The two lowest ³S levels of C⁴⁺, with all forces screened at κ = 0.3

Two electrons move in continuous space around a fixed nucleus of charge 6. In atomic units,
H = p₁²/2 + p₂²/2 − 6exp(−0.3r₁)/r₁ − 6exp(−0.3r₂)/r₂ + exp(−0.3r₁₂)/r₁₂.
The ³S sector has L = 0, even parity and antisymmetry in the positions of 1 and 2. Its continuum starts at E∞, the screened 1s energy of C⁵⁺. Enclose its lowest levels E₁ ≤ E₂, relative to the binding energies Bₖ = E∞ − Eₖ, taking the bound on E₃ from a homotopy.

Bounds and the final ranges are rounded outwards (lower ends down, upper ends up), but Ritz values along the path to the nearest. Gaps, shortfalls and margins come from the printed numbers, unless stated otherwise.

The start. Dropping exp(−0.3r₁₂)/r₁₂ leaves H(0), two electrons in −6exp(−0.3r)/r. Counting nodes in interval arithmetic gives −16.265391427 ≤ E∞ ≤ −16.265391426. Every other orbital lies above −3.0, and twice that exceeds E∞, so below E∞ one electron stays in 1s. Screening raises a level by between 0 and 1.8:
orbital | Coulomb | screened ≥ | Coulomb + 1.8
2s | −4.5000 | −2.9438 | −2.7000
3s | −2.0000 | −0.6968 | −0.2000
4s | −1.1250 | −0.1114 | 0.6750
There is no 5s level below −0.01.
Adding E∞, the lowest ³S levels of H(0) are at least −19.2092 (1s2s), −16.9622 (1s3s), −16.3768 (1s4s) and −16.2754 (all the rest).

The homotopy. H(t) = H(0) + t exp(−0.3r₁₂)/r₁₂ increases with t, so a lower bound on a level holds for all later t. Each step picks a t at which level j is still under the known bound ρ on level j + 1, and bounds level j by Temple's inequality, Eⱼ ≥ ⟨H⟩ − σ²/(ρ − ⟨H⟩), for a function of 75 terms with variance σ². It starts from H(0)'s level 4, and rounds each bound down:
t | known | ⟨H(t)⟩ | σ² | new
1 | E₄ ≥ −16.2754 | −16.30740 | 1.90e-5 | E₃ ≥ −16.308
So the index falls from 4 to 3, and that level's Ritz value at t = 1 is −16.3074.

The lowest Ritz values along the path, in the homotopy's space of 75 terms:
t | E₁ | E₂ | E₃
0 | −19.2092 | −16.9621 | −16.3767
0.25 | −18.9997 | −16.8896 | −16.3561
0.5 | −18.7961 | −16.8210 | −16.3377
0.75 | −18.5985 | −16.7561 | −16.3215
1 | −18.4069 | −16.6951 | −16.3074

Temple and Lehmann. Take the bound on E₃ as ρ = −16.308. No level lies between E₂ and ρ, so (H − E₂)(H + 16.308) ≥ 0. Any ψ with ⟨H⟩ < −16.308 and variance σ² then gives E₂ ≥ ⟨H⟩ − σ²/(−16.308 − ⟨H⟩). Temple's bound uses the second Rayleigh–Ritz function, and Lehmann's the function that maximizes the right-hand side, among
ψ = P(Ω) exp(−6r₁ − 1.7r₂) + P(Ω − 2) exp(−9r₁ − 9r₂) − (1 ↔ 2),
where each P(n) is any polynomial of degree n in r₁, r₂, r₁₂ (absent for n < 0). The table gives the Ritz upper bound, that function's variance, the two lower bounds, and the gap from Lehmann to Ritz.
Ω | terms | Ritz | σ² | Temple | Lehmann | gap/B₂ | seconds
1 | 4 | −15.26 | 68.6 | – | – | – | 0.04
2 | 10 | −16.682 | 0.0427 | −16.80 | −16.712 | 0.070 | 0.05
3 | 21 | −16.692 | 0.0794 | −16.90 | −16.703 | 0.026 | 0.2
4 | 38 | −16.69496 | 0.00449 | −16.707 | −16.69536 | 9.3e-4 | 0.3
5 | 63 | −16.695076 | 6.55e-4 | −16.6968 | −16.695144 | 1.6e-4 | 0.8
6 | 97 | −16.695086 | 6.12e-5 | −16.69525 | −16.695099 | 3.0e-5 | 2
7 | 142 | −16.6950870 | 5.09e-6 | −16.695101 | −16.6950885 | 3.5e-6 | 5
8 | 199 | −16.69508713 | 4.56e-7 | −16.6950884 | −16.69508732 | 4.4e-7 | 10
Up to Ω = 1 the Ritz value exceeds −16.308, so no lower bound is given. At Ω = 2, by the unrounded values, Lehmann gives up about 7.1e-4 in ⟨H⟩ to cut σ² from 0.0427 to 0.0111. Interval arithmetic certifies −16.69508732 ≤ E₂ ≤ −16.69508713, and the upper bound gives the scale B₂ ≈ 0.4297.

A certificate of 9 terms:
ψ = (1 − 4.26r₂ − 0.0788r₁₂ + 3.1r₂² + 0.0258r₁₂² − 0.54r₂³ − 0.0487r₁²r₂ + 0.138r₂⁴ + 0.0389r₁²r₂²) exp(−6r₁ − 1.7r₂) − (1 ↔ 2)
has ⟨H⟩ ≈ −16.69483 and σ² ≈ 0.00323. Subtracting 0.00323/0.38683 gives E₂ ≥ −16.7032, which is 0.019 B₂ short of the upper bound. Refitting without each term in turn, with unrounded coefficients, multiplies the shortfall by 26, 29, 3.3, 12, 2.1, 1.9, 1.1, 2.2, 1.2.

What mattered for E₂. With the space at Ω = 6 restricted in one way at a time, the unrounded bounds lie this far from the unrounded Ritz value at Ω = 8, in units of B₂:
restriction | terms | Ritz above | Lehmann below
full space | 97 | 1.5e-6 | 2.6e-5
without exp(−9r₁ − 9r₂) | 84 | 4.3e-6 | 1.7e-4
no r₁₂ in P | 34 | 6.7e-4 | 0.051
even powers of r₁₂ in P | 58 | 6.6e-5 | 0.016
P linear in r₁₂ | 59 | 1.1e-5 | 0.0023
P quadratic in r₁₂ | 76 | 1.8e-6 | 1.5e-4

Level 1. The lower bound on E₂, rounded down, now serves as ρ = −16.7, with
ψ = P(Ω) exp(−6r₁ − 3.2r₂) + P(Ω − 2) exp(−9r₁ − 9r₂) − (1 ↔ 2).
Ω | terms | Ritz | σ² | Temple | Lehmann | gap/B₁ | seconds
0 | 1 | −15.7 | 149 | – | – | – | 0.03
1 | 4 | −18.32 | 2.84 | −20.1 | −18.63 | 0.14 | 0.05
2 | 10 | −18.402 | 0.203 | −18.53 | −18.414 | 0.0056 | 0.08
3 | 21 | −18.40672 | 0.0142 | −18.4151 | −18.40707 | 1.6e-4 | 0.3
4 | 38 | −18.406879 | 3.64e-4 | −18.40710 | −18.406899 | 9.3e-6 | 0.5
6 | 97 | −18.40688285 | 2.35e-6 | −18.4068843 | −18.40688350 | 3.0e-7 | 2
Up to Ω = 0 the Ritz value exceeds −16.7, so no lower bound is given. At Ω = 2, by the unrounded values, Lehmann gives up about 0.0086 in ⟨H⟩ to cut σ² from 0.203 to 0.0327. So −18.40688350 ≤ E₁ ≤ −18.40688285, and the upper bound gives the scale B₁ ≈ 2.141.

A certificate of 8 terms:
ψ = (1 + 2.8r₁ + 0.36r₁₂ + 6.7r₂² − 4.1r₁r₂ + 0.94r₁r₁₂ + r₁r₂² + 0.41r₂⁴) exp(−6r₁ − 3.2r₂) − (1 ↔ 2)
has ⟨H⟩ ≈ −18.40595 and σ² ≈ 0.00663. Subtracting 0.00663/1.70595 gives E₁ ≥ −18.4099, which is 0.0014 B₁ short of the upper bound. Refitted without each term in turn, the shortfall grows by factors of 14, 12, 12, 88, 10, 3.6, 3.9, 1.9.

Uncertified moments of three trial functions for E₁, where a cusp is the mean logarithmic slope of ψ at contact:
function | Ritz, Ω = 2 | Lehmann, Ω = 2 | Ritz, Ω = 6
⟨r₁⟩ = ⟨r₂⟩ | 0.6822 | 0.6604 | 0.6926
⟨r₁₂⟩ | 1.154 | 1.113 | 1.174
⟨1/r₁₂⟩ | 1.017 | 1.052 | 1.008
cusp in r₁ (Kato's value: −6) | −5.975 | −5.997 | −6.000

What the starting level buys:
start at t = 0 | steps in t | E₃ ≥ | margin over E₂'s upper bound, in B₂
E₃ ≥ −16.3768 | none | −16.3768 | 0.74
E₄ ≥ −16.2754 | 1 | −16.308 | 0.90

What follows. One unit of energy is about 27.211 eV, and the approximate values come from the lower ends. The last 2 columns show how far each lower bound falls short of the best upper one, divided by that level's scale.
k | Bₖ | ≈ Bₖ in eV | H(0) | Lehmann
1 | 2.14149142 to 2.14149208 | 58.3 | 0.37 | 3.0e-7
2 | 0.42969570 to 0.42969590 | 11.7 | 0.62 | 4.4e-7
The third ³S level is bound by at most 0.043.